Closing an energy window from both sides: the valence electrons of BSe⁺ at 1.66 Å

BSe⁺, with its nuclei 1.66 Å apart along z. We keep 8 electrons in 8 localized RHF/def2-TZVP orbitals, and freeze the other 30. Filled in the mean field: 1 = s(Se), 2 = σ(B–Se), 3 = πx(B–Se), 4 = πy(B–Se). Empty: 5 = sp(B), 6 = πx*(B–Se), 7 = πy*(B–Se), 8 = σ*(B–Se).

H = Σ h_pq E_pq + ½ Σ (pq|rs)(E_pq E_rs − δ_qr E_ps), where E_pq = a_p†a_q + b_p†b_q, and a and b annihilate up and down electrons. Our bounds are for this finite model, defined by these rounded integrals, with h_pq = h_qp, (pq|rs) = (qp|rs) = (rs|pq) and all others zero. Repulsion integrals under 15 were replaced by their mean field. All energies are in millihartree.
h11 = −3498, h22 = −3842, h33 = −3216, h44 = −3216, h55 = −2655, h66 = −2821, h77 = −2821, h88 = −2862, h12 = −280, h15 = −56, h18 = 239, h25 = 297, h28 = 79, h36 = 88, h47 = 88, h58 = −147
(11|11) = 510, (11|22) = 330, (11|33) = 368, (11|44) = 368, (11|55) = 225, (11|66) = 311, (11|77) = 311, (11|88) = 386, (22|22) = 566, (22|33) = 414, (22|44) = 414, (22|55) = 401, (22|66) = 407, (22|77) = 407, (22|88) = 453, (33|33) = 396, (33|44) = 359, (33|55) = 303, (33|66) = 360, (33|77) = 334, (33|88) = 382, (44|44) = 396, (44|55) = 303, (44|66) = 334, (44|77) = 360, (44|88) = 382, (55|55) = 547, (55|66) = 386, (55|77) = 386, (55|88) = 324, (66|66) = 394, (66|77) = 360, (66|88) = 362, (77|77) = 394, (77|88) = 362, (88|88) = 425
(12|12) = 15, (13|13) = 51, (14|14) = 51, (15|15) = 20, (16|16) = 40, (17|17) = 40, (18|18) = 53, (23|23) = 58, (24|24) = 58, (25|25) = 46, (26|26) = 34, (27|27) = 34, (28|28) = 80, (34|34) = 18, (36|36) = 92, (38|38) = 25, (47|47) = 92, (48|48) = 25, (56|56) = 28, (57|57) = 28, (67|67) = 17, (68|68) = 34, (78|78) = 34
(11|15) = 56, (11|18) = 25, (11|25) = −36, (11|28) = −67, (11|36) = −91, (11|47) = −91, (22|12) = 29, (22|18) = −74, (22|25) = −73, (22|28) = 35, (22|36) = 48, (22|47) = 48, (22|58) = −27, (33|12) = 24, (33|18) = −42, (33|25) = −38, (33|36) = −17, (44|12) = 24, (44|18) = −42, (44|25) = −38, (44|47) = −17, (55|15) = −52, (55|18) = −44, (55|25) = 35, (55|28) = 76, (55|36) = 99, (55|47) = 99, (55|58) = −16, (66|18) = −38, (66|28) = 43, (66|36) = 47, (66|47) = 40, (77|18) = −38, (77|28) = 43, (77|36) = 40, (77|47) = 47, (88|12) = 20, (88|15) = 15, (88|18) = −34, (88|25) = −51
(12|18) = −21, (12|28) = −19, (13|16) = −41, (13|23) = 22, (13|38) = −16, (14|17) = −41, (14|24) = 22, (14|48) = −16, (15|28) = −23, (15|36) = −33, (15|47) = −33, (16|23) = −25, (16|68) = −15, (17|24) = −25, (17|78) = −15, (18|36) = −17, (18|47) = −17, (23|26) = 27, (23|68) = 39, (24|27) = 27, (24|78) = 39, (26|38) = 21, (26|56) = 17, (26|68) = 25, (27|48) = 21, (27|57) = 17, (27|78) = 25, (28|36) = 68, (28|47) = 68, (36|47) = 72

We want a narrow window on the energy E of the lowest singlet. Is the lower bound or the trial state more at fault? The variational 2-RDM (two-electron reduced density matrix) lower bound, or bootstrap, is a semidefinite program. Its unknowns are the one- and two-body moments (expectation values), and it minimizes ⟨H⟩ under conditions that the true state meets. The moments that it finds, the minimizer, need not be those of any state. They can be taken real, and averaged over spin rotations and the changes of orbitals' signs that leave H unchanged. We start with the sum rules ⟨N⟩ = 8, ⟨E_pq N⟩ = 8⟨E_pq⟩ and ⟨S²⟩ = 0, and with ⟨O†O⟩ ≥ 0 for every O that removes two electrons (the P condition), adds two (Q) or moves one (G). At each step we try further conditions, going on to larger ones, up to a limit, if none gains much. We shortlist them by their results, and from that list keep the cheapest that gains at least three quarters as much as the best. We then try some larger trial states, and take the smallest that would gain more than that condition did. As if full CI were out of reach, we allow at most 1499 coefficients.

For orbital 1, say, α1 = a1†a1, β1 = b1†b1, α1′ = 1 − α1, n1 = E11, m1 = 2 − n1, S1 is its spin, and z1, s1 and d1 project on zero, single and double occupation. A configuration lists the number of electrons in each orbital. The upper bound comes from a cheap configuration-interaction (CI) trial state, here CI in the configurations 22220000, 22110110, 22020200, 22200020, 21120101, 21210011, 12121100 and 12211010, at −17227.043. Its main configurations, with their weights rounded down, are 22220000 94.7%, 22110110 1.5%, 22020200 1.2%, 22200020 1.2%, 21120101 0.48%, 21210011 0.48%. We start from the minimizer's likeliest configuration, and add others, now and later, in order of their gains in perturbation theory. Numbers are computed in floating point unless they are called proved. Proved bounds are rounded outwards. Unproved energies and gains can be off by 1 in their last digit, as we round them so that they add up. Working uses the printed numbers, an expectation value given without working uses the unrounded moments, and a 0 may be a small number rounded.

Step 1. P, Q and G give −17282.707, which leaves a gap of 55.664. We show a few of the moments, rounded, in units of 10⁻⁴. We mostly pick ones that differ a lot from the trial state's, or that a test below depends on.
moment | meaning | trial state | minimizer
d6 | πx*(B–Se) doubly occupied | 121 | 268
d7 | πy*(B–Se) doubly occupied | 121 | 268
n5 | electrons in sp(B) | 31 | 5051
S3·S5 | spin correlation of πx(B–Se) and sp(B) | 0 | −1600
S6·S7 | spin correlation of πx*(B–Se) and πy*(B–Se) | 2 | 129
E63 | an electron from πx(B–Se) to πx*(B–Se) | 0 | −909
E85 | an electron from sp(B) to σ*(B–Se) | 0 | 1960
Against the trial state, the minimizer changes the terms of H that move no electrons by +176.00. Among the others, it saves most on moving an electron from sp(B) to σ*(B–Se) (−78.61), then an electron from πx(B–Se) to πx*(B–Se) (−25.08), then an electron from πy(B–Se) to πy*(B–Se) (−25.08).

Erdahl's T1 condition is ⟨O†O + OO†⟩ ≥ 0 for any sum O of products of three annihilators. The three-body terms cancel. T2 is like T1, but for products of a creator followed by two annihilators. The negative eigenvalues of the whole T1 matrix, over spin orbitals, add up to −8099 in those units, with most weight on products of the orbitals 346 (7%), 347 (7%), 348 (4%) and 256 (4%). Those of T2 add up to −31526, led by 6†47 (2%), 7†36 (2%), 6†36 (2%) and 7†47 (2%).

To find the numbered tests, we scan thousands of simple inequalities at the minimizer, and pick a few that it breaks, favouring short ones with a large estimated gain.

(1) W = S3·S6 − S6·S7 vanishes unless πx*(B–Se) has an unpaired electron. If only orbital 3 has one too, W ≥ −¾, and if only 7 has, W ≥ −¼. If both have, W is 0 in the quartet and ±½√3 in the doublets. So, rounding down, W ≥ −⅞ s6.
⟨⅞ s6 + S3·S6 − S6·S7⟩ = ⅞(263) + (−247) − 129 ≈ −146, which is impossible. The trial state gives 38.

(2) The spin of πx*(B–Se) can couple to πy*(B–Se) only while that holds one electron, and S6·S7 is −¾ in a singlet and ¼ in a triplet. So S6·S7 ≤ ¼ s7.
⟨¼ s7 − S6·S7⟩ = ¼(263) − 129 ≈ −63, which is impossible. The trial state gives 52. Mixing in 63/115 ≈ 55% of the trial state would repair it, so alone it can close at most that much of the gap.

Three sets in braces give the orbitals for each of O's three factors. Doublet or quartet limits O to that spin. We can ask that a few orbitals have a positive reduced density matrix, with only the electron numbers and spins that the other orbitals can complete. Its higher moments are new unknowns, shared with any other condition on those orbitals.
A condition's cost is its number of Lagrange multipliers: one for an equation or inequality, and r(r + 1)/2 for each spin block with r rows, which makes 6304 for P, Q and G. Its least eigenvalue is that of its matrix at the current minimizer, in the moments' units, with a row for each distinct product of operators. Its gain is the rise in the bound when we add it and solve again. A density matrix has a row for each allowed state. Higher moments are chosen to make the least eigenvalue as large as possible, even where kept conditions share them.
To search for good orbitals for a type of condition, we estimate the gains of many choices, solve with up to three of the most promising, and list the best. Other candidates may just take the orbitals of a numbered test. In all we solve with 7 conditions, and list 6.
condition | cost | least eigenvalue | gain
(2) alone | 1 | – | 0.255
T2 on {4,6,7}†{6}{3,4} | 99 | −166 | 1.307
density matrix of {3,6,7} | 105 | −14 | 1.557
density matrices of {1,2,5}, {3,6,7} and {4,6,7} | 315 | −14 | 3.055
(1) for every choice of orbitals | 336 | – | 0.622
doublet T1 on {4,7}{1,3,4}{3,6,7} | 351 | −105 | 1.572
We keep the density matrices of {1,2,5}, {3,6,7} and {4,6,7}, and the gap falls to 52.609.

We can also lower the upper bound. The trial state has 13 coefficients, one for each spin-adapted configuration, and we try some with more.
trial state | coefficients | fall in energy
the same CI with 20220002, 12120101, 12210011 and 20222000 added | 19 | 7.282
the same CI with 20220002, 12120101, 12210011, 20222000, 02220002, 22120100, 22210010 and 22000220 added | 23 | 11.466
multireference CISD (up to two electrons moved from 22220000, 22110110 or 22020200) | 560 | 26.690
CISDT (up to three electrons moved from 22220000) | 569 | 23.612
We move to the same CI with 20220002, 12120101, 12210011 and 20222000 added, at −17234.325, and the gap falls to 45.327.

Step 2.
moment | meaning | trial state | minimizer
n5 | electrons in sp(B) | 62 | 4970
m2n5 | holes in σ(B–Se) times electrons in sp(B) | 45 | 592
m2n8 | holes in σ(B–Se) times electrons in σ*(B–Se) | 163 | 548
S3·S5 | spin correlation of πx(B–Se) and sp(B) | 0 | −1617
E85 | an electron from sp(B) to σ*(B–Se) | 29 | 1931

The negative eigenvalues of T1 add up to −6044, led by 346 (7%), 347 (7%), 258 (6%) and 348 (5%). Those of T2 add up to −23249, led by 2†34 (2%), 6†28 (2%), 7†28 (2%) and 6†36 (2%).

(3) X = α5 + α8 − α2′ takes integer values, so X(X − 1) ≥ 0.
⟨½X(X − 1)⟩ = ⟨α2′ − α2′α5 − α2′α8 + α5α8⟩ = 286 − 170 − 161 + 10 = −35, which is impossible. The trial state gives 10.9. So alone it can close at most 35/45.9 ≈ 76% of the gap.

(4) X = n5 + n8 − m2, the electrons in σ(B–Se), sp(B) and σ*(B–Se) less 2, takes integer values, so X² ≥ X.
⟨X⟩ = ⟨n5 + n8 − m2⟩ = 4970 + 1086 − 571 = 5485
⟨X²⟩ = ⟨m2 + n5 + n8 + 2 z2 + 2 d5 + 2 d8 − 2 m2n5 − 2 m2n8 + 2 n5n8⟩ = 571 + 4970 + 1086 + 2(138) + 2(161) + 2(107) − 2(592) − 2(548) + 2(99) = 5357
⟨½X(X − 1)⟩ = ½(5357) − ½(5485) = −64, which is impossible. The trial state gives 0.

T2′ extends T2 by letting each of its two squares add its own single annihilators, on any of the same orbitals, to O. Braces limit O to some orbitals.
We solve with 26 conditions, and list 9. From a long list like this one we also drop some at random, but never the best of all.
condition | cost | least eigenvalue | gain
(3) alone | 1 | – | 0.192
(4) for every choice of orbitals | 56 | – | 0.069
density matrix of {2,5,8} | 105 | −2.2 | 0.555
doublet T1 on {4,7}{1,3,4}{3,6,7} | 351 | −127 | 0.873
doublet T1 on {3,4}{4,6,7}{2,3,5,6,7,8} | 1326 | −129 | 1.358
T1 on {1,2,4,5,7,8} | 2695 | −91 | 4.561
T2′ on {1,2,5,8} | 2928 | −80 | 2.304
T2 on {3,5,6,7,8}†{3,6,8}{4,6,7} | 4475 | −111 | 1.566
doublet T1 on {6,7,8}{1,2,3,4}{3,4,5,6,7,8} | 4656 | −133 | 2.166
We keep T1 on {1,2,4,5,7,8}, and the gap falls to 40.766.

trial state | coefficients | fall in energy
the same CI with 02220002, 22120100, 22210010, 22000220, 21010211, 21100121, 22010210 and 22100120 added | 29 | 6.235
CISD (up to two electrons moved from 22220000) | 153 | 12.671
multireference CISD (up to two electrons moved from 22220000 or 22110110) | 508 | 18.802
CISDT (up to three electrons moved from 22220000) | 569 | 16.330
We move to the same CI with 02220002, 22120100, 22210010, 22000220, 21010211, 21100121, 22010210 and 22100120 added, at −17240.560, and the gap falls to 34.531.

Step 3.
moment | meaning | trial state | minimizer
n5 | electrons in sp(B) | 57 | 5030
m3n7 | holes in πx(B–Se) times electrons in πy*(B–Se) | 227 | 649
S3·S4 | spin correlation of πx(B–Se) and πy(B–Se) | 2 | 82
S3·S5 | spin correlation of πx(B–Se) and sp(B) | 0 | −1904
E85 | an electron from sp(B) to σ*(B–Se) | 26 | 1975
Against the trial state, the minimizer changes the terms of H that move no electrons by +150.73. Among the others, it saves most on moving an electron from sp(B) to σ*(B–Se) (−78.01).

The negative eigenvalues of T1 add up to −3258, led by 347 (9%), 348 (7%), 256 (5%) and 238 (4%). Those of T2 add up to −14213, led by 6†37 (3%), 6†36 (2%), 6†38 (2%) and 6†47 (2%).

(5) This tests the spins and occupations of πx(B–Se), πy(B–Se) and πy*(B–Se) with the T1 operators u = b3a4a7, v = a3b4a7 and w = a3a4b7, writing (u,v) for ⟨u†v + vu†⟩.
(u,u) = ⟨β3α4α7 + β3′α4′α7′⟩ = ⟨α7 + β3′α4′ − β3′α7 − α4′α7⟩ = 414 + 62 − 148 − 361 = −33, which is already impossible
(v,v) = ⟨α3β4α7 + α3′β4′α7′⟩ = ⟨α7 + α3′β4′ − α3′α7 − β4′α7⟩ = 414 + 62 − 177 − 208 = 91
(w,w) = ⟨α3α4β7 + α3′α4′β7′⟩ = ⟨β7 + α3′α4′ − α3′β7 − α4′β7⟩ = 414 + 117 − 148 − 208 = 175
(u,v) = ⟨−a3†b4†b3a4⟩ = 55
(u,w) = ⟨−a3†b7†b3a7⟩ = −29
(v,w) = ⟨−a4†b7†b4a7⟩ = −154
For O = 3u − 2v − w, (O,O) = 9(−33) + 4(91) + 175 − 12(55) − 6(−29) + 4(−154) = −860, which is impossible. The trial state gives 206. So alone it can close at most 860/1066 ≈ 81% of the gap.

Three-positivity is ⟨O†O⟩ ≥ 0 for every O with terms of degree one and three, with the three-body moments as new unknowns.
We solve with 9 conditions, and list 7.
condition | cost | least eigenvalue | gain
(5) alone | 1 | – | 0.144
density matrix of {3,4,7} | 105 | −4.2 | 0.220
density matrices of {1,2,5,8} and {3,4,6,7} | 1890 | −3.6 | 3.620
T2′ on {1,2,5,8} | 2928 | −25 | 0.670
quartet T2 on {1,5,6,7,8}†{2,4,5,6,7,8}{3,4,5,6,7,8} | 5565 | −88 | 1.320
three-positivity on {1,2,5,8} | 5732 | −28 | 1.623
T2 on {1,2,3,5,6,8}†{1,6,8}{2,3,6} | 6429 | −45 | 1.155
We keep the density matrices of {1,2,5,8} and {3,4,6,7}, and the gap falls to 30.911.

trial state | coefficients | fall in energy
the same CI with 02220200, 02220020, 20220200 and 20220020 added | 33 | 2.693
the same CI with 02220200, 02220020, 20220200, 20220020, 21121100, 21211010, 11221001, 22200002 and 22020002 added | 41 | 5.109
CI with no singly occupied orbital (DOCI) | 70 | −34.268
multireference CISD (up to two electrons moved from 22220000, 22110110 or 22020200) | 560 | 13.173
We move to the same CI with 02220200, 02220020, 20220200, 20220020, 21121100, 21211010, 11221001, 22200002 and 22020002 added, at −17245.669, and the gap falls to 25.802.

Step 4.
moment | meaning | trial state | minimizer
m3 | holes in πx(B–Se) | 575 | 3120
n5 | electrons in sp(B) | 74 | 4112
S3·S5 | spin correlation of πx(B–Se) and sp(B) | 3 | −1535
E74 | an electron from πy(B–Se) to πy*(B–Se) | 354 | −767
E85 | an electron from sp(B) to σ*(B–Se) | 65 | 1614

The negative eigenvalues of T1 add up to −1893, led by 348 (9%), 238 (5%), 358 (5%) and 267 (5%). Those of T2 add up to −8161, led by 6†38 (3%), 6†36 (3%), 6†48 (3%) and 8†67 (3%).

We solve with 7 conditions, and list 5.
condition | cost | least eigenvalue | gain
density matrices of {1,2,3}, {1,2,4}, {1,2,6} and {3,6,8} | 420 | −0.31 | 0.054
density matrix of {2,3,6,8} | 945 | −1.0 | 1.703
three-positivity on {1,2,5,8} | 5732 | 0.76 | 0.000
doublet T1 on {5,6,8}{1,2,3,4,5,6,8}{1,2,3,4,6,7,8} | 7875 | −59 | 2.078
quartet T2 on {1,2,3,5,6,7}†{2,4,5,6,7,8}{3,4,5,6,7,8} | 8001 | −50 | 1.569
The last addition has cut the gain of three-positivity on {1,2,5,8} from 1.623 to 0.000. We keep the density matrix of {2,3,6,8}, and the gap falls to 24.099.

trial state | coefficients | fall in energy
the same CI with 12221000, 12011210 and 12101120 added | 46 | 1.509
CISD (up to two electrons moved from 22220000) | 153 | 1.327
multireference CISD (up to two electrons moved from 22220000 or 22110110) | 508 | 7.458
CI with at most two singly occupied orbitals | 630 | −36.248
We move to multireference CISD (up to two electrons moved from 22220000 or 22110110), at −17253.127, and the gap falls to 16.641.

Step 5.
moment | meaning | trial state | minimizer
n5 | electrons in sp(B) | 354 | 3837
S3·S5 | spin correlation of πx(B–Se) and sp(B) | 7 | −1324
S4·S5 | spin correlation of πy(B–Se) and sp(B) | 7 | −1108
E74 | an electron from πy(B–Se) to πy*(B–Se) | 13 | −681
E85 | an electron from sp(B) to σ*(B–Se) | 194 | 1524
Against the trial state, the minimizer changes the terms of H that move no electrons by +95.98. Among the others, it saves most on moving an electron from sp(B) to σ*(B–Se) (−53.38).

The negative eigenvalues of T1 add up to −1414, led by 348 (10%), 238 (6%), 128 (5%) and 138 (4%). Those of T2 add up to −6246, led by 7†38 (4%), 8†67 (3%), 7†47 (3%) and 6†38 (3%).

We solve with 6 conditions, and list 5.
condition | cost | least eigenvalue | gain
density matrices of {1,2,3}, {1,2,4}, {1,2,6} and {4,7,8} | 420 | −0.69 | 0.048
three-positivity on {2,4,7,8} | 5732 | −12 | 0.497
doublet T1 on {5,6,8}{1,2,3,4,5,6,8}{1,2,3,4,6,7,8} | 7875 | −46 | 1.361
quartet T2 on {3,4,6,7,8}†{1,3,4,5,6,7,8}{2,3,4,5,6,7,8} | 9870 | −37 | 1.274
doublet T1 | 14196 | −55 | 3.070
We keep doublet T1, and the gap falls to 13.571.

trial state | coefficients | fall in energy
the same CI with 20020202, 20200022 and 12001220 added | 511 | 0.441
the same CI with 20020202, 20200022, 12001220, 11021201, 11201021, 11122100, 11212010 and 21000221 added | 520 | 0.941
multireference CISD (up to two electrons moved from 22220000, 22110110 or 22020200) | 560 | 0.606
CISDTQ (up to four electrons moved from 22220000) | 1195 | 2.576
The condition gained more, so the trial state stays.

We stop here, at our limit of five steps.

These five additions cost 20041. Leaving out each addition in turn would lose 0.000, 0.024, 2.469, 0.752 and 3.070. So the density matrices of {1,2,5}, {3,6,7} and {4,6,7} could now be dropped. For comparison, with the last trial state, P, Q and G would leave 16.612 with all of T1 at a cost of 15792, or 4.842 with all of T2′ at a cost of 164856.

For the conditions that we kept, the Lagrange multipliers write H as a constant plus terms with nonnegative expectation values (a sum-of-squares certificate, too long to print). Rounding them and the trial state, checking in exact arithmetic and rounding the result outwards proves −17266.699 ≤ E ≤ −17253.126.
Evaluating the certificate in the trial state shows where the remaining gap is, rounded so as to add up: 0.824 in P, 0.767 in Q, 6.319 in G, 0.003 in the density matrices of {1,2,5}, {3,6,7} and {4,6,7}, 0.085 in T1 on {1,2,4,5,7,8}, 1.398 in the density matrices of {1,2,5,8} and {3,4,6,7}, 0.782 in the density matrix of {2,3,6,8} and 3.393 in doublet T1. Full CI, which is affordable here, gives −17256.604, so 3.477 of the gap is the trial state's own error.